Testing second-order perturbation theory for a particle on the 3-sphere

(a) A particle on the unit 3-sphere has H = −∇² + V with V = −4 cos θ − cos²θ (ħ²/2m = 1), where θ is the angle from a pole. E₀ is its lowest energy. Let C be the energy through second order in P = V. First order is too high and the second-order term is negative, which suggests E₀ ≥ C. Prove or refute this.
(b) As in (a), with V = −4 cos θ − 3 cos²θ.

Bounds are rounded outwards (lower ones down, upper ones up), and in the proof C is rounded towards E₀. Gaps and percentages come from the rounded numbers as printed.

(a) The ground state has no node, so work among functions of θ alone. Here ∇²ψ = ψ″ + 2ψ′ cot θ, with weight sin²θ. With c = cos θ ∈ [−1, 1], V = −c² − 4c.

Without P = −c² − 4c the state is φ = 1, at energy 0. Averaging over the normalized measure, ⟨cⁿ⁺²⟩/⟨cⁿ⟩ = (n + 1)/(n + 4) and odd moments vanish, so ⟨c²⟩ = 1/4 and ⟨c⁴⟩ = 1/8. Then the first order is ⟨−c² − 4c⟩ = −1/4. The correction gφ solves −∇²g = c² + 4c − 1/4, and matching powers gives g = c²/8 + 4c/3. The second order is
  ⟨g(P + 1/4)⟩ = ⟨−c⁴/8 − 11c³/6 − 509c²/96 + c/3⟩ = −1/64 − 509/384 = −515/384
so C = −1/4 − 515/384 = −611/384 < −1.591.

For real W(θ), integrating ‖ψ′ + Wψ‖² by parts gives H = A†A + U, with A = d/dθ + W and U = V + div W − W², where div W = W′ + 2W cot θ. As A†A ≥ 0, E₀ ≥ inf U, and a number lies under U if the difference can be written with no negative term. With W = a sin θ, U = (a² − 1)c² + (3a − 4)c − a², and inf U is largest near a = 1.19. For W = (6/5) sin θ,
  div W = 18c/5 and W² = 36/25 − 36c²/25
  U = 11c²/25 − 2c/5 − 36/25
  U + 23/15 = 11c²/25 − 2c/5 + 7/75 = (11/25)(c − 5/11)² + 2/825 ≥ 0
so E₀ ≥ −23/15 > −1.534. That exceeds C, so the claim is true here.

Upper bound. The mean energy of any trial state is at least E₀. Take ψ = 1 + c, so that ψ′ = −sin θ. Averaging over the normalized measure, ⟨cⁿ⁺²⟩/⟨cⁿ⟩ = (n + 1)/(n + 4) and odd moments vanish, so ⟨c²⟩ = 1/4 and ⟨c⁴⟩ = 1/8. Then
  norm = ⟨c² + 2c + 1⟩ = 1/4 + 1 = 5/4
  kinetic = ⟨−c² + 1⟩ = −1/4 + 1 = 3/4
  potential = ⟨−c⁴ − 6c³ − 9c² − 4c⟩ = −1/8 − 9/4 = −19/8
and E₀ ≤ (3/4 − 19/8)/(5/4) = −13/10 = −1.3.

A more flexible state does better. Take ψ = 1 + 4c/3 + 2c²/3, so that ψ′ = (−4c/3 − 4/3) sin θ. With ⟨c⁶⟩ = 5/64 as well,
  norm = ⟨4c⁴/9 + 16c³/9 + 28c²/9 + 8c/3 + 1⟩ = 1/18 + 7/9 + 1 = 11/6
  kinetic = ⟨−16c⁴/9 − 32c³/9 + 32c/9 + 16/9⟩ = −2/9 + 16/9 = 14/9
  potential = ⟨−4c⁶/9 − 32c⁵/9 − 92c⁴/9 − 136c³/9 − 35c²/3 − 4c⟩ = −5/144 − 23/18 − 35/12 = −203/48
and E₀ ≤ (14/9 − 203/48)/(11/6) = −35/24 < −1.458.

So −1.534 ≤ E₀ ≤ −1.458, a gap of 2.2% of the zero-point energy (3.53). Numerically (uncertified) E₀ ≈ −1.4703. On the same scale the lower bound misses it by 1.8%, and the upper bounds −1.300 and −1.458 by 4.8% and 0.35%. C ≈ −1.5911 lies below the numerical E₀ by 3.4% of that scale.

(b) With c = cos θ ∈ [−1, 1], V = −3c² − 4c.

Without P = −3c² − 4c the state is φ = 1, at energy 0. Averaging over the normalized measure, ⟨cⁿ⁺²⟩/⟨cⁿ⟩ = (n + 1)/(n + 4) and odd moments vanish, so ⟨c²⟩ = 1/4 and ⟨c⁴⟩ = 1/8. Then the first order is ⟨−3c² − 4c⟩ = −3/4. The correction gφ solves −∇²g = 3c² + 4c − 3/4, and matching powers gives g = 3c²/8 + 4c/3. The second order is
  ⟨g(P + 3/4)⟩ = ⟨−9c⁴/8 − 11c³/2 − 485c²/96 + c⟩ = −9/64 − 485/384 = −539/384
so C = −3/4 − 539/384 = −827/384 > −2.154.

Take ψ = 1 + 2c + 3c²/2, so that ψ′ = (−3c − 2) sin θ. Averaging over the normalized measure, ⟨cⁿ⁺²⟩/⟨cⁿ⟩ = (n + 1)/(n + 4) and odd moments vanish, so ⟨c²⟩ = 1/4, ⟨c⁴⟩ = 1/8 and ⟨c⁶⟩ = 5/64. Then
  norm = ⟨9c⁴/4 + 6c³ + 7c² + 4c + 1⟩ = 9/32 + 7/4 + 1 = 97/32
  kinetic = ⟨−9c⁴ − 12c³ + 5c² + 12c + 4⟩ = −9/8 + 5/4 + 4 = 33/8
  potential = ⟨−27c⁶/4 − 27c⁵ − 45c⁴ − 40c³ − 19c² − 4c⟩ = −135/256 − 45/8 − 19/4 = −2791/256
and E₀ ≤ (33/8 − 2791/256)/(97/32) = −1735/776 < −2.235. That is less than C, so the claim is false.

A valid lower bound. With W = (bc + a) sin θ, U = b²c⁴ + 2abc³ + (a² − b² + 4b − 3)c² + (−2ab + 3a − 4)c − a² − b, and inf U is largest near a = 1.36 and b = 0.234. For W = (c/4 + 27/20) sin θ,
  div W = c² + 81c/20 − 1/4 and W² = −c⁴/16 − 27c³/40 − 44c²/25 + 27c/40 + 729/400
  U = c⁴/16 + 27c³/40 − 6c²/25 − 5c/8 − 829/400
  U + 1433/600 = (c − 2/3)²[(c + 1)(c/16 + 167/240) + 7/1800] + (157/3600)(c − 1/3)² ≥ 0
so E₀ ≥ −1433/600 > −2.389.

So −2.389 ≤ E₀ ≤ −2.235, a gap of 3.3% of the zero-point energy (4.71). Numerically (uncertified) E₀ ≈ −2.2915. On the same scale the lower bound misses it by 2.1%, and the upper by 1.2%. C ≈ −2.1536 lies above the numerical E₀ by 2.9% of that scale.